The 3pπ level of NaF¹⁹⁺ at R = 0.3 bohr

An electron in ℝ³ has H = −½Δ − 11/r_A − 9/r_B in atomic units, with A and B fixed 0.3 apart. In ξ = (r_A+r_B)/0.3 and η = (r_B−r_A)/0.3, 3pπ has axial angular momentum m = 1, one node in ξ and no node in η. We enclose the 3pπ eigenvalue E.

Bounds are rounded outwards (lower ones down, upper ones up). Gaps and percentages come from the printed numbers, unless stated otherwise.

At R = 0 the level is the 3p state of charge 20, at −200/9. At large R, 3pπ becomes A's n = 3 parabolic state with n₁ = 1, n₂ = 0, at −121/18.

With E = −(200/9)p², 2r_Ar_B(H−E) splits into
X = −∂(ξ²−1)∂ + 1/(ξ²−1) + p²(ξ²−1) − 6ξ on ξ > 1 and Y = −∂(1−η²)∂ + 1/(1−η²) + p²(1−η²) − 0.6η on |η| < 1.
Let α be X's second eigenvalue, and β Y's lowest. Both grow with p, and they cancel at the p of 3pπ. So any p and λ with α ≥ λ ≥ −β prove E ≥ −(200/9)p², and the reverse inequalities prove the reverse.

For a lower bound take p = 0.922 and λ = −2.65, and put ν = 6/2p = 1500/461 and x = 1.844(ξ−1). Expand in Laguerre functions, f = √x e^(−x/2) Σ cₖLₖ⁽¹⁾(x), whose squared norms go as the binomials C(k+1,1). X is the diagonal 3.688(k+1) − ν(ν−1) − 6, plus D†D with D = x d/dx + x/2 − 1039/461, minus 0.922/(x+3.688). D†D is a sum of squares that link neighbouring k. The last term is −1/4 plus more squares, since f²x/(x+3.688) is the minimum of (f−d)² + xd²/3.688 over a second series d with coefficients dₖ. Dropping the squares that reach k ≥ 3 can only lower X + 2.65. It leaves a diagonal tail ≥ 3.81 and this form, exact in the proof and rounded here:
−7.245c₀² − 7.115c₁² + 0.3918c₂² + (1.754c₀ + 2c₁)² + 2(0.7538c₁ + 3c₂)² + 0.25(c₀ − d₀)² + 0.5(c₁ − d₁)² + 0.75(c₂ − d₂)² + 0.1356(d₀ − d₁)² + 0.4067(d₁ − d₂)².
Gaussian elimination, here and below on the exact form, gives the pivots 0.386 (d₀), −4.08 (c₀), 0.997 (d₁), 1.20 (c₁), 0.945 (d₂), 2.13 (c₂). Each negative one counts an eigenvalue under λ, and with one negative pivot, α ≥ −2.65.

On series Σ (2l+1)uₗPₗ⁽¹⁾(η) of associated Legendre functions, Y − 2.65 has the form Σ C(l+1,2)[(2l+1)(l²+l−3.25)uₗ² + 0.6(l+2)(uₗ−uₗ₊₁)² + 0.850084(l+2)(l+3)(uₗ−uₗ₊₂)²/(2l+3)]. Dropping the squares that reach l ≥ 5 leaves a tail ≥ 26.75 and this symmetric 4×4 band matrix:
l | diagonal | to l+1 | to l+2 | pivot
1 | 0.09020 | −1.8 | −2.040 | 0.0902
2 | 57.54 | −7.2 | −7.286 | 21.6
3 | 394.7 | −18 | – | 242
4 | 1533 | – | – | 1526
With no negative pivot, β ≥ 2.65 and E ≥ −(200/9)(0.922)² ≥ −18.90.

For an upper bound keep every square, but set the coefficients with k ≥ 3 or l ≥ 5 to zero, which can only raise α and β. At p = 0.915, λ = −2.7 and ν = 200/61, X + 2.7 gives
−7.361c₀² − 7.402c₁² − 0.1233c₂² + (1.779c₀ + 2c₁)² + 2(0.7787c₁ + 3c₂)² + 3(−0.2213c₂)² + 0.25(c₀ − d₀)² + 0.5(c₁ − d₁)² + 0.75(c₂ − d₂)² + 0.1366(d₀ − d₁)² + 0.4098(d₁ − d₂)² + 0.8197d₂²,
with pivots 0.387 (d₀), −4.11 (c₀), 1.00 (d₁), 1.06 (c₁), 1.76 (d₂), −1.91 (c₂), so α < −2.7. Y − 2.7 gives Σ C(l+1,2)[(2l+1)(l²+l−3.3)uₗ² + 0.6(l+2)(uₗ−uₗ₊₁)² + 0.837225(l+2)(l+3)(uₗ−uₗ₊₂)²/(2l+3)], which is about −0.091 at (u₁, u₂, u₃, u₄) = (1, 0, 0, 0). So β < 2.7 and E < −18.60.

Keeping N Laguerre and L Legendre terms, and tuning p, gives these bounds on E. The spreads are the distances between the two bounds on α, and on β, at the true p.
N | L | α spread | β spread | lower | upper | gap/(−E) | time
0 | 0 | – | – | −29.0 | none | – | 6 ms
3 | 2 | 0.004 | 0.7 | −20.3 | −18.7 | 8.5% | 8 ms
3 | 4 | 0.004 | 0.0002 | −18.7871 | −18.7791 | 0.043% | 7 ms
4 | 4 | 0.0002 | 0.0002 | −18.78456 | −18.78373 | 0.0044% | 9 ms
5 | 6 | 3×10⁻⁵ | 9×10⁻⁹ | −18.784046 | −18.783993 | 0.00028% | 7 ms
6 | 6 | 4×10⁻⁶ | 9×10⁻⁹ | −18.7840272 | −18.7840193 | 4.2×10⁻⁵% | 8 ms
8 | 6 | 2×10⁻⁷ | 9×10⁻⁹ | −18.78402401 | −18.78402368 | 1.8×10⁻⁶% | 7 ms
The first row, with no squares, solves 8p + 3/p − 9/p² = 4.85. With long cuts but one whole group of squares omitted, the bound is −25.0 without D†D (33% too low), −20.3 without p²(1−η²) (8.1% too low), −20.0 without 0.6(1−η) (6.5% too low) and −18.98 without the differences of the dₖ (1.0% too low).

Uncertified, the eigenfunctions of X and Y for 3pπ have ⟨ξ⟩ = 2.866, ⟨ξ²⟩ = 11.54, ⟨η⟩ = 0.065 and ⟨η²⟩ = 0.210. So ⟨1/r_A⟩ = (20/3)(2.866 + 0.065)/(11.54 − 0.210) = 1.72, ⟨1/r_B⟩ = (20/3)(2.866 − 0.065)/(11.54 − 0.210) = 1.65. Their unrounded values give ⟨−½Δ⟩ = 15.0 and, by the virial theorem, dE/dR = 13.

Going through the united atom's n = 3 shell, cuts that reach a gap of 0.01% before rounding give:
level | ξ, η nodes | p | N | L | E
3sσ | 2, 0 | 0.86 | 6 | 4 | [−16.370, −16.368]
3pσ | 1, 1 | 1.1 | 4 | 5 | [−25.126, −25.123]
3pπ | 1, 0 | 0.92 | 4 | 4 | [−18.785, −18.783]
3dσ | 0, 2 | 1.1 | 3 | 6 | [−25.722, −25.719]
3dπ | 0, 1 | 1.0 | 3 | 5 | [−22.951, −22.949]
3dδ | 0, 0 | 0.96 | 3 | 4 | [−20.407, −20.406]
This proves 3dσ < 3pσ < 3dπ < 3dδ < 3pπ < 3sσ.